Bounds on the spin states of ions of spin 1/2 and 3/2 joined by a ligand at 105°

The cluster has six orbitals and eight electrons, with model parameters in eV:
- ion A: orbital d₁ at ε = 0; U = 5
- ligand L: orbitals x and y at ε = −8; U = 4, J = 0.8
- ion B: orbitals d₁, d₂ and d₃ at ε = −6.8; U = 5, J = 0.8
Each atom has Σ εᵢnᵢ + U Σ nᵢ↑nᵢ↓, plus Kanamori's (U − 5J/2)nᵢnⱼ − 2J Sᵢ·Sⱼ + J(c†ᵢ↑c†ᵢ↓cⱼ↓cⱼ↑ + h.c.) for each pair of its orbitals. The hopping −t Σσ (c†ᵢσ cⱼσ + h.c.) has t = 1.19 for A(d₁)–L(x); t = −1.19 for B(d₁)–L(x); t = 0.91 for A(d₁)–L(y) and B(d₁)–L(y); t = 0.1 for A(d₁)–B(d₁).

E(S) is this finite model's lowest energy with total spin S, measured from −28.6 eV, the rounded minimum without hopping. Which spin is lowest, and how much of the Hilbert space does a proof need?

Bounds are rounded outwards (lower ones down, upper ones up, after a tiny safety margin that can shift even round values). Unless stated otherwise, differences and percentages come from the printed numbers.

Write n(s) for an atom with n electrons and spin s. The atomic multiplets used below are
- A: 0(0) at 0; 1(1/2) at 0; 2(0) at 5
- L: 2(1) at −14.4; 2(0) at −12.8 and −11.2; 3(1/2) at −16; 4(0) at −16
- B: 2(1) at −11; 3(3/2) at −12.6; 3(1/2) at −10.2; 4(1) at −7.6; 4(0) at −6

Sort the states of spin S into classes by the multiplet on each atom. If a state's parts have lengths xₖ, then ⟨H⟩ ≥ Σ fₖxₖ² − 2Σ τₖₗxₖxₗ, where fₖ is class k's atomic energy and τₖₗ, for l < k, is the norm of the hopping between two classes. So this comparison matrix's lowest eigenvalue bounds E(S) from below. H also conserves the parity of the electron count in each of {A(d₁), L(x), L(y), B(d₁)}, B(d₂) and B(d₃), so each parity sector can have its own matrix, and E(S) is at least the least of their bounds. Numerically a lowest state lies in (even, odd, odd) for S = 1 and 2. There the matrix has 12 classes for S = 1 and four classes for S = 2.

class | A L B | f | τ to earlier rows, S = 1 | τ to earlier rows, S = 2 | x² at the bound, S = 1 | true weight
1 | 1(1/2) 4(0) 3(3/2) | 0 | – | – | 0.709 | 0.861
2 | 1(1/2) 4(0) 3(1/2) | 2.4 | – | no such state | 0.043 | 0.00004
3 | 0(0) 4(0) 4(1) | 5 | 0.115 to 1, 0.0817 to 2 | no such state | 0.020 | 0.002
4 | 1(1/2) 3(1/2) 4(1) | 5 | 1.50 to 1, 1.50 to 2, 2.12 to 3 | 1.50 to 1 | 0.127 | 0.067
5 | 2(0) 3(1/2) 3(3/2) | 5 | 1.50 to 1, 0.100 to 4 | 1.50 to 1, 0.100 to 4 | 0.073 | 0.066
6 | 1(1/2) 3(1/2) 4(0) | 6.6 | 1.50 to 2 | no such state | 0.002 | <10⁻⁵
7 | 2(0) 4(0) 2(1) | 6.6 | 0.115 to 1, 0.0817 to 2, 1.73 to 5 | no such state | 0.008 | 0.001
8 | 2(0) 3(1/2) 3(1/2) | 7.4 | 1.50 to 2, 0.100 to 4, 0.100 to 6, 1.22 to 7 | no such state | 0.006 | 0.0001
9 | 2(0) 2(1) 4(1) | 11.6 | 1.50 to 4, 0.865 to 5, 1.22 to 8 | 1.50 to 4, 1.50 to 5 | 0.005 | 0.001
10 | 2(0) 2(0) 4(1) | 13.2 | 1.50 to 4, 1.22 to 5, 0.865 to 8 | no such state | 0.004 | 0.002
11 | 2(0) 2(1) 4(0) | 13.2 | 1.50 to 6, 1.50 to 8 | no such state | 0.0002 | <10⁻⁵
12 | 2(0) 2(0) 4(1) | 14.8 | 1.50 to 4, 1.22 to 5, 0.865 to 8 | no such state | 0.003 | 0.0002

With their entries unrounded, the matrices' lowest eigenvalues are at least −1.147 and −0.836. Next, keep all states below a cut in f. Alone they give an upper bound. Keeping their coupling to the rest, whose own block is replaced by floors from its comparison matrix, gives a lower bound. For S = 1 the cuts keep 1, 6, 26, 57 and 93 of 105 states. The last row is a verified diagonalization, and the others took 0.2 s in all.

method | E(1) | E(2)
classes by charge alone | ≥ −1.484 | ≥ −0.846
classes by multiplet | ≥ −1.329 | ≥ −0.846
classes by multiplet and parity | ≥ −1.147 | ≥ −0.836
cut at 1 eV | [−1.147, 0.001] | [−0.836, 0.001]
cut at 3 eV | [−1.147, 0.001] | [−0.836, 0.001]
cut at 6 eV | [−0.900, −0.788] | [−0.817, −0.774]
cut at 10 eV | [−0.841, −0.795] | [−0.817, −0.774]
cut at 16 eV | [−0.841, −0.840] | [−0.817, −0.816]
all states | [−0.8401, −0.8400] | [−0.8162, −0.8161]

For S = 1 the multiplet bound in the sector shown misses the last row's upper end by 0.307 eV, or 37% of |E(1)|, which measures the gain from hopping. Making the true state's couplings between classes all negative accounts for <0.1% of the unrounded slack; that part is interference around loops of classes. The ground state is a triplet, as the same diagonalization puts the spins not shown at or above 1.13 eV, and the quintet is 23.8 to 24.0 meV higher. Given its upper bound, the rows down to classes by multiplet and parity already exclude the other spin shown.

With every hopping scaled, the bound by multiplet and parity and a numerical eigenvector give these brackets.

factor | E(1) | E(2) | width/|E(1)|
0.25 | [−0.0582, −0.0562] | [−0.05603, −0.05566] | 3.6%
0.5 | [−0.246, −0.221] | [−0.2211, −0.2182] | 11%
1.5 | [−2.807, −1.755] | [−1.734, −1.683] | 60%
2 | [−4.906, −2.880] | [−2.818, −2.728] | 70%